The spatial extent of OB₂ from density matrices under an energy cap

OB₂ is linear, in the order B–O–B along z. It has B–O = 1.32 Å. Ĥ is the Coulomb Hamiltonian of 8 electrons (10 more are frozen) in 9 orbitals: 1πu⁴ 4σg² 3σu² of Hartree–Fock (RHF) in cc-pVDZ, and the lowest 5 of the 6 virtual combinations closest to the STO-3G space. Its rounded integrals define a finite-basis problem, not the continuum one. Energies are in mEh, with totals counted from E(RHF) = −124.177 Eh. The Fock levels are 1πu −663 (83% on O), 4σg −415 (98% on B), 3σu −385 (96% on B), 1πg 145 (100% on B), 2πu 275 (83% on B) and 5σg 527 (74% on B). Percentages are uncertified weights of orbitals on sets of like atoms and, below, of vectors in excitations i → a of the RHF determinant (only the largest are listed).

ψ is the lowest of 726 ¹Ag states (in D₂h), and A is the spatial extent, Σr² over the 8 active electrons, about the centre of nuclear charge (in a₀²). Operators are projected on these states. Enclose ⟨A⟩ in ψ by semidefinite programs over the 288 elements of the one- and two-electron density matrices, given the electron number N, the spin S and an upper bound U on the energy. Bounds are rounded outwards. Widths are taken from the printed bounds; other table entries, intermediate steps and diagnostics use unrounded values.

The one-electron matrix of A has the rounded eigenvalues 1.91 (×2), 5.76, 9.67 (×2), 9.69 (×2), 15.73, 16.47. Filling the unrounded ones from either end with 4 pairs gives A₋ = 38.4 ≤ A ≤ A₊ = 103.2. Shell by shell, RHF gives 4×2.814 (1πu) + 2×15.267 (4σg) + 2×15.726 (3σu) ≈ 73.24. Every state has ⟨O†O⟩ ≥ 0 for O ~ aa (D), a†a† (Q) and a†a (G), and ⟨O†O + OO†⟩ ≥ 0 for aaa (T1) and a†aa (T2). For O ~ a†a that keep its spin and spatial symmetry, the eigenstate ψ also obeys 3 Brillouin equations ⟨[Ĥ, O]⟩ = 0 (B) and, being the lowest, stability, ⟨[O†, [Ĥ, O]]⟩ ≥ 0 (St). So ⟨A⟩ lies between the extremes of A over all density matrices that pass these tests and have ⟨Ĥ⟩ ≤ U; no gap is needed. With U = −66.14, from full CI, verified dual solutions give these intervals, whose widths are in units of 0.653, the distance from RHF's 73.240 to the uncertified true 72.587:
conditions | largest block | seconds | energy ≥ | ⟨A⟩ | width
D and occupations ≤ 2 | 12 | 0.18 | −2480 | [41.1, 103.0] | 95
DQ | 12 | 0.19 | −1100 | [53.3, 82.8] | 45
DQG | 15 | 0.45 | −85 | [70.1, 75.1] | 7.7
DQG + B | 15 | 0.41 | −85 | [71.0, 73.9] | 4.4
DQG + T1 + T2 | 98 | 14 | −67.6 | [71.9, 73.3] | 2.1
DQG + T1 + T2 + B | 98 | 13 | −67.6 | [72.19, 72.92] | 1.1

B removes 42% of the DQG width. It cannot raise the energy bound, since the relaxed set is closed under orbital rotations. T1 and T2 take the distance from that bound to U from 18.86 to 1.46, for which a square-root law predicts a width of 5×√(1.46/18.86) ≈ 1.4; it is 1.4. Keeping occupations between 0 and 2, DQG + B gives [69.1, 74.1] without D, [70.4, 74.1] without Q and [54.3, 81.9] without G.

On states of this N and S, with the squares O†O sorted by O's spin, the DQG certificates read, with rounded multipliers, A − 70.1 ⪰ 0.0738(U − Ĥ) + squares, whose mean in ψ includes 55% from singlet G, 20% from singlet D and 12% from singlet Q; and 75.1 − A ⪰ 0.0572(U − Ĥ) + squares, whose mean in ψ includes 69% from singlet G, 11% from triplet G and 8.3% from singlet D. DQG's extreme one-electron density matrices (uncertified) differ most in:
element | of A | at the minimum | in ψ | at the maximum
4σg–5σg | 3.39 | −0.187 | −0.044 | 0.078
1πu–2πu | 2.49 | 0.001 | 0.035 | 0.133
3σu | 15.73 | 1.828 | 1.930 | 1.952
4σg | 15.27 | 1.842 | 1.927 | 1.943
The minimum has |⟨[Ĥ, O]⟩| = 210 for the rotation of 4σg into 5σg, and a violated doublet T2 condition, led by a†(2πu) a(1πg) a(4σg). The maximum has |⟨[Ĥ, O]⟩| = 210 for the rotation of 4σg into 5σg, and a violated doublet T2 condition, led by a†(3σu) a(3σu) a(2πu).

Looser caps give these intervals, beside the extremes over genuine states under the same cap:
cap U | all ¹Ag states (uncertified) | DQG | DQG + B | DQG + B + St
none | – | [38.4, 103.2] | [42.0, 100.3] | [46.2, 95.9]
0 (RHF) | [67.7, 76.7] | [66.8, 77.4] | [68.2, 75.0] | [68.2, 75.0]
−61.5 (CISD) | [71.4, 73.7] | [69.8, 75.3] | [70.7, 74.0] | [70.7, 74.0]
−66.14 (full CI) | [72.53, 72.64] | [70.1, 75.1] | [71.0, 73.9] | [71.0, 73.9]

Under the RHF cap, DQG + B gives a narrower interval than perfect knowledge of which density matrices belong to states would. With no cap, B and St leave 77% of DQG's interval, and B alone 90%. The RHF value, 73.2405, is first excluded by DQG + T1 + T2 + B, and that proves that correlation in this space lowers ⟨A⟩ by 0.32 to 1.06 a₀².